A ground-state bootstrap for the chain of Heisenberg dimers with Ising links in a field

Each cell n ∈ ℤ has two spins ½, with Pauli matrices (Xₙ, Yₙ, Zₙ) and (X′ₙ, Y′ₙ, Z′ₙ), and

H = Σₙ [XₙX′ₙ + YₙY′ₙ + ZₙZ′ₙ + 0.5 X′ₙXₙ₊₁ − 0.5 (Zₙ + Z′ₙ)].

Without a trial state, bound ⟨YₙY′ₙ⟩ and the energy per cell, e, in every translation-invariant ground state.

Bounds are rounded outwards (lower ones down, upper ones up). Widths and percentages come from the printed bounds.

A ground state is stationary and no local operator A can lower its energy, so ⟨[H, A]⟩ = 0 and ⟨A†[H, A]⟩ ≥ 0. For example,

[H, Xₙ] = 2i(−0.5Yₙ + YₙZ′ₙ − ZₙY′ₙ),
[H, Zₙ] = 2i(−0.5X′ₙ₋₁Yₙ + XₙY′ₙ − YₙX′ₙ),
[H, X′ₙ] = 2i(−0.5Y′ₙ − YₙZ′ₙ + ZₙY′ₙ),
[H, Z′ₙ] = 2i(−XₙY′ₙ + YₙX′ₙ − 0.5Y′ₙXₙ₊₁).

A semidefinite program over locally translation-invariant density matrices on four spins (ordered 1, 1′, 2, …) gives only ⟨YₙY′ₙ⟩ ≤ 1. Each line adds one equation, or the real part of one inequality, rescaled and with its strings translated to the origin. It was picked for its gain and brevity, from up to 12 violated ones tried at that step. Its value at the previous optimum and the program's new bound follow.
- A = X₁Y′₁: ⟨2Z₁ − 2Z′₁ − X₁X′₁ + Y₁Y′₁ − X₁Z′₁X₂⟩ = 0 (was 1.00), and still ⟨YₙY′ₙ⟩ ≤ 1.
- A = 2Z′₁ + iX₁Y′₁ − iY₁X′₁: ⟨8X₁X′₁ + 8Y₁Y′₁ − 8Z₁Z′₁ + 3X′₁X₂ + 2X₁X₂⟩ ≤ −8 (was 23.96), and now ⟨YₙY′ₙ⟩ ≤ 0.249.
- A = X₁ − 2X′₁ − 2iY₁Z′₁: ⟨5Z₁ + 8Z′₁ + 24X₁X′₁ − 26Y₁Y′₁ − 26Z₁Z′₁ − 8X′₁X₂⟩ ≥ 24 (was −26.99), and now ⟨YₙY′ₙ⟩ ≤ −0.696.
- A = Y₁ − iZ₁X′₁: ⟨Z₁ + Z′₁ − 4X₁X′₁ + 4Y₁Y′₁ − 4Z₁Z′₁ − 2X′₁X₂ − 2X′₁X′₂⟩ ≥ 4 (was −0.13), and now ⟨YₙY′ₙ⟩ ≤ −0.782.

Starting afresh from e ≤ 2.078:
- A = 2X′₁Y₂ + iY′₁Y₂: ⟨13Z₁ + 5Z′₁ − 12X₁X′₁ − 8Y₁Y′₁ − 20Z₁Z′₁ − 4X′₁X₂ − 4Z′₁Z₂ + 8Z′₁X₂X′₂ + 8Z′₁Z₂Z′₂⟩ ≥ 4 (was −48.83), and now e ≤ 1.038.
- A = 2Z′₁ + X₁X′₁ + 2iX₁Y′₁: ⟨Z₁ + 9Z′₁ − 18X₁X′₁ − 14Y₁Y′₁ + 12Z₁Z′₁ − 8X′₁X₂ − 8X₁X₂ + 2X₁Z′₁X₂⟩ ≥ 20 (was −45.27), and now e ≤ 0.040.
- A = Y₁ − iX′₁ + iX₁Z′₁: ⟨2Z₁ + Z′₁ + 4X₁X′₁ − 2Y₁Y′₁ + 6Z₁Z′₁ + 2X′₁X₂ + X₁Z′₁X₂ + X′₁Z₂X′₂⟩ ≤ −4 (was 8.95), and now e ≤ −1.183.
The short conditions tried left ⟨YₙY′ₙ⟩ ≥ −1 almost or wholly unchanged.

The state may be averaged over complex conjugation and over the Pauli strings that commute with H, which settles many equations. With the remaining ones that fit the window (for single strings A within it), and the inequalities of all A on k adjacent spins, the bounds are as follows. Widths are those of e, relative to the estimate |e| ≈ 3.03243 from the trial state below.

spins | k | equations | ⟨YₙY′ₙ⟩ | e | width / |e| | time
3 | 1 | 1 | −1 to 0.376 | −3.066 to −0.249 | 93% | 0.04 s
4 | 2 | 12 | −1 to −0.967 | −3.064 to −2.999 | 2.1% | 0.1 s
5 | 3 | 32 | −0.9872 to −0.9785 | −3.03657 to −3.0282 | 0.28% | 1 s
6 | 3 | 240 | −0.9872 to −0.9785 | −3.03657 to −3.0282 | 0.28% | 13 s

A matrix-product state of bond dimension 8 has ⟨YₙY′ₙ⟩ = −0.9828 and proves e ≤ −3.03243. On five spins:

conditions | ⟨YₙY′ₙ⟩
equations only | −0.9872 to 0.834
equations, k = 1 | −0.9872 to 0.270
equations, k = 2 | −0.9872 to −0.9785
equations, k = 3 | −0.9872 to −0.9785
e ≤ −3.03243 only | −0.991 to −0.961
equations, k = 3, e ≤ −3.03243 | −0.9833 to −0.9785

The interval from commutators, of width 0.0087, is 3.4 times narrower than the one from the trial energy, of width 0.030. On five spins positivity alone gives e ≥ −3.03661, and commutators raise that to −3.03657, closing about 1% of its gap to −3.03243. Without a trial state, the best bounds are −0.9872 ≤ ⟨YₙY′ₙ⟩ ≤ −0.9785 and −3.03657 ≤ e ≤ −3.0282. They come from the first table's row for six spins. The programs' certificates are not printed.